Raising a lower bound with cutting planes, one fixed square at a time: one C–C σ bond and one empty orbital of borirene with its C3–H6 bond stretched to 1.45 Å

Borirene (C₂H₃B, SMILES B1C=C1, with its heavy atoms numbered from the left), with its C3–H6 bond stretched from 1.07 to 1.45 Å. Bond lengths in Å: C2–C3 1.35. We keep 2 electrons in 3 localized RHF/cc-pVDZ orbitals, and freeze the other 18. Filled in the mean field: 1 = σ(C2–C3). Empty: 2 = p(B), 3 = σ*(C2–C3).

Let a_p and b_p remove an up and a down electron from orbital p, and E_pq = a_p†a_q + b_p†b_q. Then H = Σ h_pq E_pq + ½ Σ (pq|rs) (E_pq E_rs − δ_qr E_ps) is defined by these rounded integrals, with h_pq = h_qp and (pq|rs) = (qp|rs) = (rs|pq). Any others are set to zero. That can drop small repulsion integrals, apart from their mean field, which we add to h. With that and the rounding, this H is only a model of the active space. Energies are in millihartree.
h11 = −1652, h22 = −456, h33 = −371, h13 = 4
(11|11) = 742, (11|22) = 354, (11|33) = 663, (22|22) = 444, (22|33) = 347, (33|33) = 650
(12|12) = 13, (13|13) = 141, (23|23) = 8
(11|13) = −4

E₀ is the lowest energy of this finite-basis H for 2 electrons with total spin 0. ⟨H⟩ is linear in the moments γ_pq = ⟨E_pq⟩ and Γ(pq|rs) = ⟨E_pq E_rs⟩ − δ_qr γ_ps, the spin-free one- and two-electron reduced density matrices (RDMs). As H is real, we can take the state to be real, with γ_pq = γ_qp and Γ(pq|rs) = Γ(rs|pq) = Γ(qp|sr). Minimizing ⟨H⟩ over all values of the moments that meet a chosen set of necessary conditions is a semidefinite program, and gives a lower bound (the variational 2-RDM method, or bootstrap).

Our operators are the excitations E_pq, the triplet excitations M_pq = √6 b_p†a_q, the singlet pairs S_pq = b_q a_p + b_p a_q, the triplet pairs T_pq = √6 a_q a_p, the hole pairs S† and T†, and c_p = √2 a_p and c†. The square roots only clear fractions. Averaging a state over all directions of its spin leaves γ and Γ unchanged, so we always do so, for trial states too. Then γ and Γ determine the averages of our operators' products. Normal ordering gives
⟨E_pq†E_rs⟩ = δ_pr γ_qs + Γ(qp|rs)
⟨M_pq†M_rs⟩ = 3δ_pr γ_qs − Γ(qp|rs) − 2Γ(qs|rp)
⟨S_pq†S_rs⟩ = Γ(pr|qs) + Γ(ps|qr)

The N-representability conditions that we impose are:
- Sum rules, two for the number of electrons and one for the total spin: R = Σ γ_pp − 2, R_pq = Σ_r Γ(pq|rr) − γ_pq and V_pq = Σ_r Γ(pr|rq) − γ_pq are zero.
- Box bounds: 0 ≤ γ_pp ≤ 2, 0 ≤ Γ(pp|qq) ≤ 4, and any other γ is within ±1 and Γ within ±2.
- ⟨A†A⟩ ≥ 0 for each single operator A above.
- The square O†O has ⟨O†O⟩ ≥ 0 for every real combination O of the operators in a chosen basis, so that their moment matrix ⟨A†B⟩ is positive semidefinite. It has a block for each type of operator, and the constant 1 counts as type E. Complete blocks give the P (S, T), Q (S†, T†) and G (E, M) conditions. With only two electrons, P alone would already be exact.

This H is small enough to diagonalize, so we do that first. To make a trial state, we take the main kets of the exact lowest state, and optimize and round their amplitudes. This trial state, which we don't normalize, gives an upper bound. In its kets, pq creates the singlet pair a_p†b_q† + a_q†b_p†, and pp creates a_p†b_p†.
ψ = 200|11⟩ − 11|33⟩ − |22⟩
Its energy is U ≈ −2570.087, and its correlation energy, counted from its first ket, is 8.1. The orbitals hold 1.99, 0.00 and 0.01 electrons. By the gap we mean U minus the lower bound, and by a gain or loss a rise or fall of the lower bound. We also solve with complete blocks beforehand, and use that bound and E₀ to judge our progress and decide when to stop.

We start with the operators that come nearest to annihilating ψ, those whose ⟨A†A⟩ in ψ is under 0.7 times its average over all states with this number and spin:
Block E: all but the constant, E11, E21 and E31
Block M: all but M21 and M31
Block S: all but S11
Block S†: S11†, S12†, S13†
Block T†: T12†, T13†
Block c: c2, c3
Block c†: c1†
The bound is then −2870.

Instead of enlarging the basis, we now add cutting planes: single conditions ⟨O†O⟩ ≥ 0, in which O has up to 4 terms with fixed coefficients. The most violated cut on a few operators is the lowest eigenvector of their moment matrix at the minimizer. We also try 1 − θ times that matrix plus θ times the trial state's, which favours an O that nearly annihilates ψ. The eigenvectors are scaled and rounded to integers.

If the square averages to −v at the minimizer and to s in ψ, then moving the minimizer a fraction v/(v + s) of the way to ψ satisfies the cut. So its gain has the ceiling gap × v/(v + s). At each step we search all the operators, in the basis or not, for small sets that give a violated cut, and shortlist up to ten by cheap estimates that use ψ. We make their cuts for θ = 0, 0.5, 0.8 and 0.95, and discard any that the minimizer satisfies. We try the rest by solving again, and keep the best. Those that we show or work through are picked afterwards: the winner, and a random sample that favours cuts from the same set. Choices are made before rounding, and ties or very near ties are broken arbitrarily. Gains, losses and computed bounds follow from the rounded gaps, so a very small gain or loss shows as zero. Moments, matrix entries, weights and other diagnostics are each rounded from unrounded values, so they can disagree in the last digits, or show as zero when small. Numbers are computed in floating point unless they are called proved. Proved bounds are rounded outwards, and the windows between them come from the printed numbers, as do percentages. By the minimizer we mean the optimal moments, taken near their analytic centre if they aren't unique.

The dual solution is a certificate: it writes ⟨H⟩ as the bound plus nonnegative terms, such as weighted squares. A term's slack is its value in ψ, so the slacks add up to the gap and show where the bound, or ψ, falls short. In a tight certificate, an operator's square can therefore have a large weight only if the operator nearly annihilates ψ. A certificate's split into squares isn't unique, so squares that we quote in different places can come from different splits.

Step 1. The gap is 300. We try 21 cuts, and show 5.
The minimizer has Γ(13|13) = −2 (−0.11 in ψ; coefficient 141 in ⟨H⟩, counting every term with this moment). For A = E13 and B = E31,
⟨A†A⟩ = γ33 + Γ(13|31) = 0
⟨A†B⟩ = Γ(13|13) = −2, ⟨B†B⟩ = γ11 + Γ(13|31) = 2
In ψ, these entries are 0.006; −0.11, 1.99.
θ | O | ⟨O†O⟩ | in ψ | ceiling | gain
0 | 2A + B | −6.0 | 1.6 | 237 | 212
0.8 | 4A + B | −14 | 1.2 | 276 | 247
0.95 | 8A + B | −30 | 0.6 | 294 | 264
0.5 | 2 S33 + S11 | −12 | 3.2 | 237 | 212
0.95 | 8 S11† + S33† | −60 | 1.3 | 294 | 264
We keep the square of 8 E13 + E31. To see why E13 and E31 go together, note that E13|33⟩ = E31|11⟩. These kets have amplitudes −11 and 200 in ψ, so they cancel in E13 + 0.055 E31. Its square averages to 0 in ψ, against 0.0060 for E13 alone.

Step 2. The gap is 35.5. We try 16 cuts, and show 7.
The minimizer has Γ(12|12) = −2 (−0.01 in ψ; coefficient 13 in ⟨H⟩). For A = E12 and B = E21,
⟨A†A⟩ = γ22 + Γ(12|21) = 0
⟨A†B⟩ = Γ(12|12) = −2, ⟨B†B⟩ = γ11 + Γ(12|21) = 2
In ψ, these entries are 0.00; −0.01, 1.99.
θ | O | ⟨O†O⟩ | in ψ | ceiling | gain
0 | 2A + B | −6.0 | 2.0 | 26.6 | 19.5
0.8 | 4A + B | −14 | 1.9 | 31 | 22.7
0.95 | 14A + B | −54 | 1.7 | 34 | 25.0
0.5 | 15 E13 + E31 | −1.7 | 0.06 | 34 | 1.8
0.5 | 2 M12 − M21 | −18 | 5.9 | 26.7 | 19.5
0 | 2 S22 + S11 | −12 | 3.9 | 26.8 | 19.5
0.5 | 2 S11† + S22† | −12 | 4.0 | 26.6 | 19.5
We keep the square of 14 E12 + E21. Since E12 takes an electron from the nearly empty p(B), it nearly annihilates ψ, and its square averages to about 0 there.

Step 3. The gap is 10.47. We try 19 cuts, and show 8.
Slack in each block or other part of the certificate, leaving out any that rounds to zero: box bounds 0.7, single operators 1.7, E 0.2, cuts 6.3, M 0.5, S 0.7, S† 0.2, T† 0.1, c 0.1.
Terms with most slack, taking at most one from each block: the square of E13 + 0.12 E31 with weight 564 has 5.5.
The minimizer has γ33 = 0 (0.006 in ψ) and Γ(13|13) = −0.125 (−0.110 in ψ; coefficient 141 in ⟨H⟩). For A = M13 and B = M31,
⟨A†A⟩ = 3γ33 − 2Γ(11|33) − Γ(13|31) = 0
⟨A†B⟩ = −3Γ(13|13) = 0.375, ⟨B†B⟩ = 3γ11 − 2Γ(11|33) − Γ(13|31) = 6
In ψ, these entries are 0.0181; 0.329, 5.982.
θ | O | ⟨O†O⟩ | in ψ | ceiling | gain
0 | 13A − B | −3.8 | 0.49 | 9.3 | 6.78
0.5 | 15A − B | −5.3 | 0.18 | 10.1 | 8.23
0.8 | 16A − B | −6.0 | 0.09 | 10.3 | 8.82
0.95 | 18A − B | −7.5 | <0.01 | 10.5 | 9.39
0.95 | 18 E13 + E31 | −2.5 | <0.01 | 10.5 | 1.50
0.95 | 17 S33 + 8 S22 + S11 | −6.8 | <0.01 | 10.5 | 2.76
0 | 13 S33 + S11 | −2.5 | 0.32 | 9.3 | 6.78
0 | 26 S11† + 2 S33† + S22† | −13 | 4.3 | 7.9 | 1.68
We keep the square of 18 M13 − M31. Note that M13|33⟩ = −M31|11⟩. These kets have amplitudes −11 and 200 in ψ, so they cancel in M13 − 0.055 M31. Its square averages to 0 in ψ, against 0.018 for M13 alone.

Step 4. The gap is 1.084. We try 16 cuts, and show 6.
Slack by part: cuts 1.03, M 0.01, S 0.04.
Terms with most slack: the square of E12 + 0.07 E21 with weight 91 has 0.80; the square of E13 + 0.12 E31 with weight 24 has 0.23.
The minimizer has Γ(12|12) = −0.07 (−0.01 in ψ; coefficient 13 in ⟨H⟩). For A = E12 and B = E21,
⟨A†A⟩ = γ22 + Γ(12|21) = 0
⟨A†B⟩ = Γ(12|12) = −0.071, ⟨B†B⟩ = γ11 + Γ(12|21) = 1.99
In ψ, these entries are 0.00005; −0.010, 1.99.
θ | O | ⟨O†O⟩ | in ψ | ceiling | gain
0 | 23A + B | −1.3 | 1.6 | 0.49 | 0.361
0.5 | 38A + B | −3.4 | 1.3 | 0.78 | 0.582
0 | 23 M12 − M21 | −3.8 | 4.7 | 0.48 | 0.361
0 | 23 S22 + S11 | −2.6 | 3.1 | 0.49 | 0.361
0.8 | 13 S22 + 12 S33 + S11 | −4.4 | 0.30 | 1.01 | 1.004
0 | 22 S11† + 2 S33† + S22† | −4.6 | 5.7 | 0.48 | 0.219
We keep the square of 13 S22 + 12 S33 + S11. Note that S33|33⟩ = S11|11⟩. These kets have amplitudes −11 and 200 in ψ, so they cancel in S33 + 0.055 S11. Its square averages to 0 in ψ, against 0.012 for S33 alone.

Step 5. The gap is 0.080. We try 13 cuts, and show 7.
Terms with most slack: the square of S22 + 0.92 S33 + 0.08 S11 with weight 42 has 0.075.
The minimizer has Γ(33|33) = 0 (0.006 in ψ). For A = S33, B = S22 and C = S11,
⟨A†A⟩ = 2Γ(33|33) = 0
⟨A†B⟩ = 2Γ(23|23) = 0, ⟨B†B⟩ = 2Γ(22|22) = 0
⟨A†C⟩ = 2Γ(13|13) = −0.111, ⟨B†C⟩ = 2Γ(12|12) = −0.0513, ⟨C†C⟩ = 2Γ(11|11) = 4
In ψ, these entries are 0.01206; 0.0011, 0.0001; −0.2193, −0.020, 3.988.
θ | O | ⟨O†O⟩ | in ψ | ceiling | gain
0 | 24A + 11B + C | −2.5 | 0.56 | 0.065 | 0.002
0.5 | 19A + 14B + C | −1.7 | 0.05 | 0.078 | 0.003
0.8 | 17A + 16B + C | −1.4 | <0.01 | 0.080 | 0.004
0.95 | 18B + 17A + C | −1.6 | <0.01 | 0.080 | 0.004
0 | 40 E12 + E21 | −0.051 | 1.3 | 0.003 | 0.000
0 | 40 M12 − M21 | −0.15 | 3.8 | 0.003 | 0.000
0 | 40 S22 + S11 | −0.10 | 2.6 | 0.003 | 0.000
We keep the square of 17 S33 + 16 S22 + S11. Since S22 takes an electron from the nearly empty p(B), it nearly annihilates ψ, and its square averages to only 0.0001 there.

Step 6. The gap is 0.076. We try 11 cuts, and show 5.
The minimizer has Γ(13|13) = −0.131 (−0.110 in ψ; coefficient 141 in ⟨H⟩). For A = M13 and B = M31,
⟨A†A⟩ = 3γ33 − 2Γ(11|33) − Γ(13|31) = 0.02516
⟨A†B⟩ = −3Γ(13|13) = 0.3924, ⟨B†B⟩ = 3γ11 − 2Γ(11|33) − Γ(13|31) = 5.975
In ψ, these entries are 0.018095; 0.3290, 5.982.
θ | O | ⟨O†O⟩ | in ψ | ceiling | gain
0 | 15A − B | −0.14 | 0.18 | 0.033 | 0.025
0.5 | 17A − B | −0.10 | 0.025 | 0.061 | 0.055
0.8 | 35A − 2B | −0.22 | 0.034 | 0.066 | 0.057
0 | 15 E13 + E31 | −0.046 | 0.061 | 0.033 | 0.025
0 | 15 S11† + S33† | −0.069 | 0.14 | 0.025 | 0.008
We keep the square of 35 M13 − 2 M31.

With 6 cuts, the bound is −2570.106 and the gap is 0.019. We stop here, because the gap meets our target of 0.064. We did try 9 more cuts, which would have gained up to 0.005, but we leave them out. These are the cuts' weights in the final certificate, and what each is now worth:
step | gain when added | weight now | loss if removed now
1 | 264 | 0 | 0.000
2 | 25.0 | 0 | 0.000
3 | 9.39 | 0 | 0.000
4 | 1.004 | 0.022 | 0.021
5 | 0.004 | 0.19 | 0.061
6 | 0.057 | 0.30 | 0.057
Putting the cuts' terms into the basis instead (4 more operators), so that the solver can choose the coefficients, leaves a gap of 0.011.

Completing every block, which gives all of P, Q and G, would leave a gap of 0.011. Adding the T1 and T2 conditions as well, ⟨O†O + OO†⟩ ≥ 0 for every cubic O, would leave 0.011.

For a proof in whole numbers, we take the conditions that we chose, and leave out operators or split blocks wherever that loses little. We then search for whole numbers near their sum-of-squares certificate for 4000⟨H⟩, by lattice reduction and simulated annealing, having found nothing good enough for 40⟨H⟩, 100⟨H⟩, 400⟨H⟩ or 1000⟨H⟩. Each Gram matrix Z below is given by its lower triangle. It is positive semidefinite, since in Gaussian elimination every pivot is positive, and so Σ Z_AB ⟨A†B⟩ ≥ 0.

S23: 982297
S12: 8000 824231
Pivots: 982297, 824166

S13: 2577203
S22: 0 1890738
S33: 8000 −206664 23091
Pivots: 2577203, 1890738, 477

Single squares, with |O|² = O†O: 1213|35 M13 − 2 M31|² + 98|13 S22 + 12 S33 + S11|² + 733|17 S33 + 16 S22 + S11|²
Sum rules: −5140099 R + 1654518 R11 − 16000 R13 − 2710157 R22 + 1152044 R33 − 172180 V11 − 16000 V13 − 600051 V22 − 350246 V33
Subtract the averages of all these from 4000⟨H⟩. For example, these coefficients of 4000⟨H⟩ split as follows:
γ13: 32000 = 32000 (sum rules)
Γ(11|13): −32000 = −32000 (sum rules)
Γ(12|12): 52000 = 52008 (single squares) − 8 (remainder)
Γ(13|13): 564000 = 564008 (single squares) − 8 (remainder)
Γ(23|23): 32000 = 858656 (single squares) − 826656 (S)
The remainder is −10280198 − 119γ11 + 5891γ22 + 122γ33 + 1647408Γ(11|22) + 249789Γ(11|33) − 8Γ(12|12) − 8Γ(13|13) + 8312Γ(22|22) + 1963816Γ(22|33) + 122Γ(33|33), which by the box bounds is at least −10280468.
So E₀ ≥ −10280468/4000. The computed bound was −2570.106, so this shorter proof gives up 0.011.

With the trial state, we have proved −2570.117 ≤ E₀ ≤ −2570.086, a window of 0.031, or 0.38% of ψ's correlation energy. Our earlier diagonalization gave E₀ ≈ −2570.098, so the lower bound is off by 0.019 and the upper by 0.012.